Thermal correlation of the spin-½ XY ferromagnet in a field on the chain with third neighbours at T = 4

The infinite chain with third neighbours has a site at each integer. Sites that differ by 1 share a bond of type 1, and those that differ by 3 share a bond of type 2. Each site has Pauli matrices X, Y, Z, and H is the sum of −XᵢXⱼ − YᵢYⱼ over bonds of type 1, −(1/4) XᵢXⱼ − (1/4) YᵢYⱼ over bonds of type 2 and −Zᵢ over sites. Bound ⟨X₁X₂⟩, where spin 1 is on the site at 0 and spin 2 is on the site at 1, in any equilibrium state at temperature T = 4 that has all of H's symmetries.

Bounds are rounded outwards (lower ones down, upper ones up), unless marked "about". Gaps come from the printed numbers.

In equilibrium no local operator a can lower the free energy, which gives the energy–entropy balance ⟨a†[H,a]⟩/T ≥ ⟨a†a⟩ ln(⟨a†a⟩/⟨aa†⟩). The right side is convex, and so at least its tangent (1 + t)⟨a†a⟩ − c⟨aa†⟩ whenever c ≥ eᵗ.

Let spins 3, 4, 5, 6, 7 and 8 be those at positions −1, 3, −3, 2, 4 and −2. Then [H, X₁] = 2iZ₁Y₂ + 2iZ₁Y₃ + (1/2)iZ₁Y₄ + (1/2)iZ₁Y₅ − 2iY₁ and [H, Z₁] = 2iY₁X₂ + 2iY₁X₃ − 2iX₁Y₂ − 2iX₁Y₃ + (1/2)iY₁X₄ + (1/2)iY₁X₅ − (1/2)iX₁Y₄ − (1/2)iX₁Y₅, and so on. Symmetry, with complex conjugation, reduces the averages needed below to m₁ = ⟨X₁X₂⟩, m₂ = ⟨Z₁Z₂⟩, m₃ = ⟨X₁X₄⟩, m₄ = ⟨X₂X₃⟩, m₅ = ⟨X₂X₅⟩ and m₆ = ⟨Z₁⟩. Each inequality is scaled to whole numbers.

For a lower bound:
a = X₁X₂ + Y₁Y₂ − Z₁Z₂ has ⟨a†a⟩ = 3 + 4m₁ − 2m₂, ⟨aa†⟩ = 3 + 4m₁ − 2m₂ and ⟨a†[H,a]⟩ = 16m₁ + 8m₃ + 20m₄ + 4m₅, and with t = 0, c = 1 gives 4m₁ + 2m₃ + 5m₄ + m₅ ≥ 0.
a = Z₂ − iX₁Y₂ + iY₁X₂ − Z₁ has ⟨a†a⟩ = 4 − 8m₁ − 4m₂, ⟨aa†⟩ = 4 + 8m₁ − 4m₂ and ⟨a†[H,a]⟩ = −16 + 48m₁ + 16m₂ + 8m₃ − 20m₄ − 4m₅, and with t = 0, c = 1 gives −4 + 28m₁ + 4m₂ + 2m₃ − 5m₄ − m₅ ≥ 0.
a = X₂ + X₁ − iY₁Z₂ − iZ₁Y₂ has ⟨a†a⟩ = 4 + 4m₂, ⟨aa†⟩ = 4 + 8m₁ − 4m₂ and ⟨a†[H,a]⟩ = −8 + 16m₁ − 8m₂ + 8m₃ + 16m₆, and with t = 1/4, c = 9/7 gives −13 + 100m₁ − 85m₂ + 14m₃ + 28m₆ ≥ 0.
Added with weights 20, 20, 1, these make −93 + 740m₁ − 5m₂ + 94m₃ + 28m₆ ≥ 0. As no m exceeds 1 in size, m₁ ≥ −17/370, about −0.046.

For an upper bound:
a = X₂ + X₁Z₂ + iY₁ + iZ₁Y₂ has ⟨a†a⟩ = 4 − 4m₂, ⟨aa†⟩ = 4 + 4m₂ and ⟨a†[H,a]⟩ = 16m₁ + 8m₃, and with t = 1, c = 11/4 gives 3 + 4m₁ + 19m₂ + 2m₃ ≥ 0.
a = Z₂ + iX₁Y₂ − iY₁X₂ − Z₁ has ⟨a†a⟩ = 4 + 8m₁ − 4m₂, ⟨aa†⟩ = 4 − 8m₁ − 4m₂ and ⟨a†[H,a]⟩ = 16 + 48m₁ − 16m₂ + 8m₃ + 20m₄ + 4m₅, and with t = 2, c = 15/2 gives 22 − 72m₁ − 22m₂ + 2m₃ + 5m₄ + m₅ ≥ 0.
Added with weights 7, 6, these make 153 − 404m₁ + m₂ + 26m₃ + 30m₄ + 6m₅ ≥ 0. As no m exceeds 1 in size, m₁ ≤ 54/101, about 0.535.

Imposing this for every a on k connected sites, at 12 equally spaced t up to ±1.375, with stationarity and positive density matrices on k + 1 sites, is a semidefinite program. Gaps are relative to a 14-site cluster's uncertified 0.23.
k | shapes of k sites | unknown averages | m₁ ≥ | m₁ ≤ | gap | time
1 | 1 | 5 | −0.193 | 1.000 | 519% | 0.2 s
2 | 2 | 25 | 0.114 | 0.397 | 123% | 0.3 s
3 | 4 | 171 | 0.166 | 0.319 | 67% | 7 s

At k = 3, the range is [−0.670, 0.670] without the balance inequalities, [0.165, 0.610] with only the negative t, [0.130, 0.320] with only the positive t, and [0.163, 0.335] with four t up to ±1.125. Leaving out stationarity changes neither end by as much as 0.001. At other temperatures, with the t spaced to suit, it is [0.057, 0.067] at T = 16, [0.104, 0.143] at T = 8, [0.228, 0.570] at T = 2 and [0.271, 0.665] at T = 1.